He⁺ in a hard sphere with a square-planar field

In atomic units and without spin, H = ½p² − 2/r + 0.03(x⁴ − 6x²y² + y⁴) in the continuum ball r < 3, with ψ = 0 at its wall. Enclose E, the lowest level with L_z ≡ 2 mod 4, even parity in y and odd parity in z. Levels are counted within that sector.

Bounds are rounded outwards (lower ones and floors down, upper ones up). Gaps come from the printed numbers.

Split off U = 0.03(x⁴ − 6x²y² + y⁴), which is at least −2.43 in the ball. The rest separates, and local energies bound its first levels:
level | orbital (m) | at least | with U = −2.43
1 | 4f (2) | 1.686 | −0.744
2 | 6h (2) | 3.931 | 1.501
3 | 5f (2) | 4.773 | 2.343
4 | 8k (2) | 6.667 | 4.237

Try f = r³(3 − r)Y(3, 2), where Y(ℓ, m) are normalized spherical harmonics with Condon–Shortley signs, taken real and going as cos mφ.
  (x⁴ − 6x²y² + y⁴)Y(3, 2) = r⁴[(8/33)Y(3, 2) − (16√11/429)Y(5, 2) + (4√858/429)Y(7, 6) + (0.022839)Y(7, 2)], and ⟨r⁴⟩ = 2673/91.
With ⟨½p²⟩ = 55/18 and ⟨1/r⟩ = 11/24, E ≤ 55/18 − 11/12 + 0.21363 ≤ 2.353, and the variance is 5.524. Temple's bound E ≥ ⟨H⟩ − variance/(ρ − ⟨H⟩) needs a floor ρ under level 2 but above ⟨H⟩, and 1.501 is too low.

To raise it, replace U by sU − 2.43(1 − s), so that every level rises with s. A floor ρ for one level then stays valid at larger s. There, each negative root of (H − ρ)v = μ(H − ρ)²v in a basis gives a floor ρ + 1/μ for one of the levels below (Lehmann). With 100 polynomials, and each s chosen beforehand from their Ritz values:
s | floor used | new floors, from level 1 | seconds, given the matrices
0.7 | 4.237 for level 4 | 1.051, 3.304, 4.127 | 0.005
1 | 4.127 for level 3 | 1.817, 4.070 | 0.004
With ρ = 4.070 as the floor for level 2, the single function f gives about 2.3525 − 5.524/1.718, so E ≥ −0.9. Two orthogonal functions, each normalized, do better:
function | row of H | row of H² | coefficient
r³(3 − r)Y(3, 2) | 2.3525, 1.5568 | 11.0587, 26.4265 | 15
r³(3 − r)(r − 9/4)Y(3, 2) | 1.5568, 6.5702 | 26.4265, 97.2879 | −4
That mixture has ⟨H⟩ ≈ 447.6197/241 ≈ 1.8573, ⟨H²⟩ ≈ 873.6339/241 ≈ 3.6250 and variance 0.175, so 1.778 ≤ E ≤ 1.858.

Lehmann's lower bound is Temple's for the best mixture. Here it and Ritz's upper bound use polynomials in r, x, y and z that vanish at the wall, and Δ ≈ 2.25 is the distance to level 2.
degree | functions | Lehmann from 4.070 | Ritz | gap/Δ | seconds, given the matrices
4 | 1 | −0.9 | 2.4 | 1.5 | 0.003
5 | 2 | 1.778 | 1.841 | 0.028 | 0.007
6 | 4 | 1.806 | 1.826 | 0.0089 | 0.006
7 | 6 | 1.809 | 1.825 | 0.0071 | 0.004
8 | 10 | 1.8139 | 1.8198 | 0.0026 | 0.004
10 | 20 | 1.81731 | 1.81742 | 4.9e-5 | 0.004
12 | 35 | 1.817368 | 1.817404 | 1.6e-5 | 0.004
14 | 56 | 1.81739688 | 1.81739707 | 8.4e-8 | 0.005
The first floor, 1.501, is below E itself.

The best function has ⟨x⁴ − 6x²y² + y⁴⟩ ≈ 3.98 (f has 7.12), and its largest weights are 0.9974 on Y(3, 2), 0.0014 on Y(7, 6), 0.0011 on Y(5, 2), 3.1e-6 on Y(7, 2) and 1.4e-6 on Y(11, 10) (uncertified).

Scaling the applied field:
factor | steps in s | level 2's floor before | after | lower | upper
0.1 | 1 | 3.688 | 3.947 | 1.70030 | 1.70031
0.3 | 1 | 3.202 | 3.977 | 1.72805 | 1.72806
0.7 | 1 | 2.230 | 4.033 | 1.78052 | 1.78053
1 | 2 | 1.501 | 4.070 | 1.81739 | 1.81740
1.3 | 3 | 0.772 | 4.103 | 1.85228 | 1.85229